A spin-6 Bose gas with collision energies 1, 1, 1, 0, 8, 0, 1: bounds for all particle numbers

N bosons of spin f = 6 share one spatial mode, so each has 13 states. With n_F the number of pairs of total spin F = 0, 2, 4, 6, 8, 10, 12,
H = n₀ + n₂ + n₄ + 8 n₈ + n₁₂.
Bound the ground-state energy E_N for every N, and the energy per pair e = lim 2E_N/N².

Bounds are rounded outwards (lower ones down, upper ones up). Pair fractions are rounded to sum to 1.

The energy per pair is linear in the fractions x_F of pairs with each F, and any condensate bounds it from above. In one Zeeman state the x_F are squared Clebsch–Gordan coefficients, and the energies are about 1 for |6⟩, 0.5217 for |5⟩, 3.117 for |4⟩, 1.803 for |3⟩, 1.701 for |2⟩, 1.642 for |1⟩ and 1.625 for |0⟩. The lowest has x = (0, 0, 0, 0, 0, 11/23, 12/23). Among all superpositions of two Zeeman states, the following have the two lowest interior minima. The state √p |5⟩ + √(1 − p) |0⟩ has at most (12/23) p² + 1.6248 (1 − p)² + (56/437) p(1 − p), which is at most 0.418 at p = 0.773. The state √p |6⟩ + √(1 − p) |3⟩ has p² + (788/437) (1 − p)² + (10/23) p(1 − p), which is 1961/2645 ≤ 0.742 at p = 77/115. Varying all 13 amplitudes gives e ≤ 0.250, with x ≈ (0.0769, 0, 0, 0.3746, 0, 0.3760, 0.1725).

For k = 1, …, 12, the rank-k multipole's square, N + 2 Σ R_k(F) n_F with the 6j symbol R_k(F) = 13{6 6 F; 6 6 k}, isn't negative. So G_k = Σ R_k(F) x_F ≥ −1/(N − 1), which tends to 0. Minimizing over the x_F under such conditions bounds e from below. Start from e ≥ 0 at x₆ = 1, and each time impose the violated one that gains most. Only the closest runners-up are named, and bounds come from the unrounded minima.
1. G₂ = (770 x₀ + 609 x₂ + 280 x₄ − 105 x₆ − 370 x₈ − 275 x₁₀ + 484 x₁₂)/770 is −3/22 there. Imposing G₂ ≥ 0 gives e ≥ 0.120, at x₀ = 3/25 and x₆ = 22/25. In its place, G₄ (which was −0.27) would give 0.032, G₁ (which was −0.50) would give no gain and G₅ (which was −0.17) would give no gain.
2. G₁ = (−42 x₀ − 39 x₂ − 32 x₄ − 21 x₆ − 6 x₈ + 13 x₁₀ + 36 x₁₂)/42 is −0.56 there. Imposing G₁ ≥ 0 gives e ≥ 0.240, at x₆ = 176/323, x₁₀ = 84/391 and x₁₂ = 105/437. In its place, G₅ (which was −0.27) would give 0.221, G₄ (which was −0.12) would give 0.166 and G₈ (which was −0.17) would give 0.166.
3. G₄ = (47124 x₀ + 17136 x₂ − 17297 x₄ − 12600 x₆ + 16542 x₈ − 1584 x₁₀ + 9801 x₁₂)/47124 is −7/68 there. Imposing G₄ ≥ 0 gives e ≥ 0.249, at x₀ ≈ 0.077, x₆ ≈ 0.375, x₁₀ ≈ 0.376 and x₁₂ ≈ 0.172. In its place, G₈ (which was −0.15) would give 0.249.
All 12 now hold. As Σ x_F = 1,
x₀ + x₂ + x₄ + 8 x₈ + x₁₂ = 109/437 + (2675/3059) G₂ + (93/437) G₁ + (272/3059) G₄ + (7545/33649) x₂ + (17272/27531) x₄ + (2067/253) x₈,
so for every N, (109/437) N(N − 1) − (514/437) N ≤ 2E_N ≤ 0.250 N(N − 1).

Before rounding, the two sides agree within 10⁻⁵, so no condensate beats the best one found by more than that, while the mean over all pair states is 176/91. Unrounded, the best condensate has, for k ≤ 8, G₁ ≈ 0, G₂ ≈ 0, G₃ ≈ 0, G₄ ≈ 0, G₅ ≈ 0, G₆ ≈ 0.37, G₇ ≈ 0, G₈ ≈ 0.

At finite N, the bounds on E_N are:
N | ≥ (same certificate) | ≥ (linear program at this N) | ≤ (diagonalization) | ≤ (condensate)
4 | −0.9 | 0.0 | 1.2 | 1.5
5 | −0.5 | 0.0 | 2.1 | 2.5
6 | 0.2 | 0.2 | 3.2 | 3.8
8 | 2.2 | 2.2 | 6.2 | 7.0
9 | 3.6 | 3.6 | 8.1 | 9.0